Weighted clusters for the spin-1/2 ring-exchange model on a bond-depleted simple cubic lattice, J = (1, 1), K = 0.1

Spins 1/2 sit on an infinite simple cubic lattice with 1/6 of its bonds removed. Its 3D cell has two sites (A, B), and A(1,0,0) is A shifted by (1,0,0) cells. Each cell's five bonds form two symmetry classes:
class 1, J₁ = 1: A–A(1,0,0) (making chains)
class 2, J₂ = 1: A–B, A–B(0,−1,0), A–B(0,0,−1), A–B(0,−1,−1) (making sheets)
H = Σ J Sᵢ·Sⱼ + K Σ R counts each bond once, with K = 0.1 and ħ = 1. Each cell has a term R on the rings A–B(0,−1,0)–A(0,0,1)–B and A–B(0,0,−1)–A(0,1,0)–B. It is the cyclic permutation of the four spins plus its inverse. Bound the ground-state energy per site, e.

Bounds are rounded outwards (lower ones down, upper ones up). Unless stated otherwise, gaps and percentages come from the printed numbers.

Let c₁, c₂ be the means of ⟨S·S⟩ over each class and r that of ⟨R⟩ over the rings. Then e = 0.5 c₁ + 2c₂ + 0.1 r. One bond has S·S = −3/4, 1/4 at total spin 0, 1, with levels −0.75, 0.25. R lies between −2 and 2. Term by term, e ≥ −(5/2) × 0.75 − 0.2 = −2.0750.

Any state bounds e from above. These repeat a unit along the given cell vectors, perhaps with commuting or disjoint gates on top, so that interval arithmetic can evaluate them on the infinite lattice.
optimized unit | repeated by | e ≤
four unentangled spins | (2,0,0) (0,1,0) (0,0,1) | −0.625 + 10⁻⁶
one 16-site cluster | (2,0,1) (2,0,−1) (0,2,0) | −0.7075
one 16-site cluster joined by four 4-site gates | (2,1,−1) (2,−1,1) (0,1,1) | −0.7457

For Anderson's cluster bound, spread one cell's total couplings, 1 for c₁, 4 for c₂ and 0.2 for r, over the matching terms in a cluster, to make an operator W. Averaged over its symmetry copies, ⟨W⟩ = 2e in the ground state, so e ≥ λ/2 for its lowest eigenvalue λ. The weights can be tuned, and other terms added with weights that cancel over equivalent places, since neither changes that average. These are six of 44 clusters tried with tuned weights, each the best trade-off of bound and simplicity in its size range, except V, picked as a weaker contrast:
I, a class-2 square with three of its twelve neighbours: A, B, A(0,1,0), B(0,0,−1), A(−1,0,0), A(−1,1,0), A(1,0,0)
II, a class-2 bond with seven of its eight neighbours: A, B, B(0,−1,−1), A(0,1,0), A(0,0,1), B(0,−1,0), B(0,0,−1), A(1,0,0), A(−1,0,0)
III, A with its six neighbours and four further sites: A, A(1,0,0), A(−1,0,0), B, B(0,−1,0), B(0,0,−1), B(0,−1,−1), A(0,1,0), A(0,−1,0), A(0,0,1), A(0,0,−1)
IV, a class-2 bond with its eight neighbours and three further sites: A, B, A(0,1,1), B(0,−1,−1), A(0,−1,−1), A(0,1,0), A(0,0,1), B(0,−1,0), B(0,0,−1), A(1,0,0), A(−1,0,0), A(0,−1,0), A(0,0,−1)
V, A with its six neighbours and six further sites: A, A(1,0,0), A(−1,0,0), A(2,0,0), A(−2,0,0), B, B(0,−1,0), B(0,0,−1), B(0,−1,−1), A(0,1,0), A(0,−1,0), A(0,0,1), A(0,0,−1)
VI, a class-2 square with its twelve neighbours: A, B, A(0,1,0), B(0,0,−1), A(0,0,1), A(0,0,−1), A(0,1,1), A(0,1,−1), B(0,1,0), B(0,−1,0), B(0,1,−1), B(0,−1,−1), A(1,0,0), A(−1,0,0), A(1,1,0), A(−1,1,0)

The table has certified lower bounds on e, with the number of free weights in brackets. The gap is from a row's best bound to the best trial state's energy, relative to 0.7707, that state's depth below the infinite-temperature energy 0.025.
cluster | sites | bonds by class | equal weights | tuned weights | added pair terms | added four-site terms | gap | seconds
I | 7 | 3+4 | −0.9205 | −0.9176 (3) | −0.9095 (8) | −0.9094 (31) | 21% | 0.1
II | 9 | 2+8 | −0.9182 | −0.8440 (4) | −0.8407 (9) | −0.8373 (66) | 12% | 0.5
III | 11 | 2+12 | −0.9505 | −0.8343 (1) | none free | none free | 11% | 0.3
IV | 13 | 2+14 | −0.9433 | −0.8303 (4) | −0.8267 (11) | −0.8252 (126) | 10% | 43
V | 13 | 4+12 | −0.9655 | −0.8338 (2) | −0.8283 (3) | none free | 11% | 0.7
VI | 16 | 4+16 | −0.8952 | −0.8153 (4) | −0.7981 (14) | not run | 6.8% | 12
On VI, tuned weights close 53% of the gap from −0.8952 and added pair terms 12%.

Number the sites of VI from 1 to 16. Each row's terms share its weight evenly.
for | terms | equal weight | mean in a ground state of that W | tuned weight
c₁ | 1–13, 1–14, 3–15, 3–16 | 1 | −0.412 | 1
c₂ | 1–2, 1–4, 2–3, 3–4 | 1 | −0.230 | 2.07
c₂ | 1–10, 1–12, 3–9, 3–11 | 1 | −0.253 | 1.29
c₂ | 2–5, 2–7, 4–6, 4–8 | 1 | −0.359 | 0.45
c₂ | 5–10, 6–12, 7–9, 8–11 | 1 | −0.537 | 0.19
r | 1–4–3–2 | 0.04 | −0.171 | 0.08
r | 1–10–5–2, 3–2–7–9, 6–12–1–4, 8–4–3–11 | 0.16 | 0.042 | 0.12
Equal weights let c₂ be −0.537 on 5–10 but −0.230 on the equivalent 1–2. Tuning gives these two terms the weights 0.048 and 0.52, and both means become −0.330 in a mixture of the tuned W's lowest states. For total Sᶻ = 0, 1, 2, 3, 4, W's lowest levels are −1.6306, −1.6306, −1.6306, −1.5927, −1.5394, and no other sector goes below the least of them. With these rounded weights, interval Cholesky factorization proves W ≥ −1.6307, so e ≥ −0.8154. The table's −0.8153 comes from a separate certificate, with the weights tuned to seven decimals.

That optimum still tells apart operators that the lattice makes equivalent. Added terms equalize the sets (a), (b) and (c) in turn, each the best of up to four tried, using seven of the ten further free weights.
set | added terms | mean just before its turn | weight
(a) | S·S on 1–3 | 0.201 | −0.57
(a) | S·S on 1–5, 1–6, 3–7, 3–8 | 0.236 | 0.41
(a) | S·S on 5–7, 6–8 | 0.243 | 0.03
(a) | S·S on 13–15, 14–16 | 0.237 | 0.13
(b) | S·S on 2–13, 2–14, 2–15, 2–16, 4–13, 4–14, 4–15, 4–16 | 0.225 | −0.59
(b) | S·S on 9–15, 9–16, 10–13, 10–14, 11–15, 11–16, 12–13, 12–14 | 0.239 | 0.59
(c) | S·S on 1–9, 1–11, 3–10, 3–12 | −0.231 | 0.16
(c) | S·S on 2–6, 2–8, 4–5, 4–7 | −0.244 | −0.09
(c) | S·S on 5–9, 6–11, 7–10, 8–12 | −0.258 | −0.03
(c) | S·S on 5–12, 6–10, 7–11, 8–9 | −0.260 | −0.04
The seven earlier weights are now 1, 1.86, 1.41, 0.52, 0.21, 0.05, 0.15. With this rounding, W ≥ −1.6040, so e ≥ −0.8020, a gain of 0.0134. With unrounded weights, the three steps bring 70%, 25% and 5% of the gain. The table's −0.7981 comes from a separate certificate, with all 14 free weights tuned to seven decimals.

The best lower bound is the table's entry for VI with added pair terms, whose certificate isn't printed. So −0.7981 ≤ e ≤ −0.7457, which is 0.1207 to 0.1731 below the unentangled state's −0.625. Diagonalizing 16 sites with periods (2,0,1) (2,0,−1) (0,2,0) gives an uncertified −0.8208, which the lower bound rules out for the infinite lattice.
uncertified mean | optimum of cluster VI | best trial state | difference × coefficient in e
c₁ | −0.2975 | −0.2476 | 0.0250
c₂ | −0.3244 | −0.3148 | 0.0192
r | −0.0048 | 0.0757 | 0.0081
The last column adds up to 0.0523, which differs from cluster VI's gap of 0.0524 owing to rounding.

Retuning cluster IV, without added terms, at other values of K gives these bounds, beside its uncertified means:
K | e ≥ | c₁ | c₂ | r
−0.5 | −1.1532 | −0.15 | −0.33 | 0.85
−0.3 | −0.9966 | −0.19 | −0.35 | 0.70
−0.1 | −0.8786 | −0.25 | −0.35 | 0.45
0.3 | −0.8932 | −0.27 | −0.29 | −0.60
0.5 | −1.0757 | −0.16 | −0.20 | −1.17
0.9 | −1.6019 | −0.11 | −0.15 | −1.39
Used as a trial state at another K, the original ground state has energy e + (r)(K − 0.1), which can't be below that row's bound. Since e ≤ −0.7457, K = 0.3 gives r ≥ (−0.8932 + 0.7457)/0.2 ≥ −0.738 and K = −0.3 gives r ≤ (−0.9966 + 0.7457)/(−0.4) ≤ 0.628.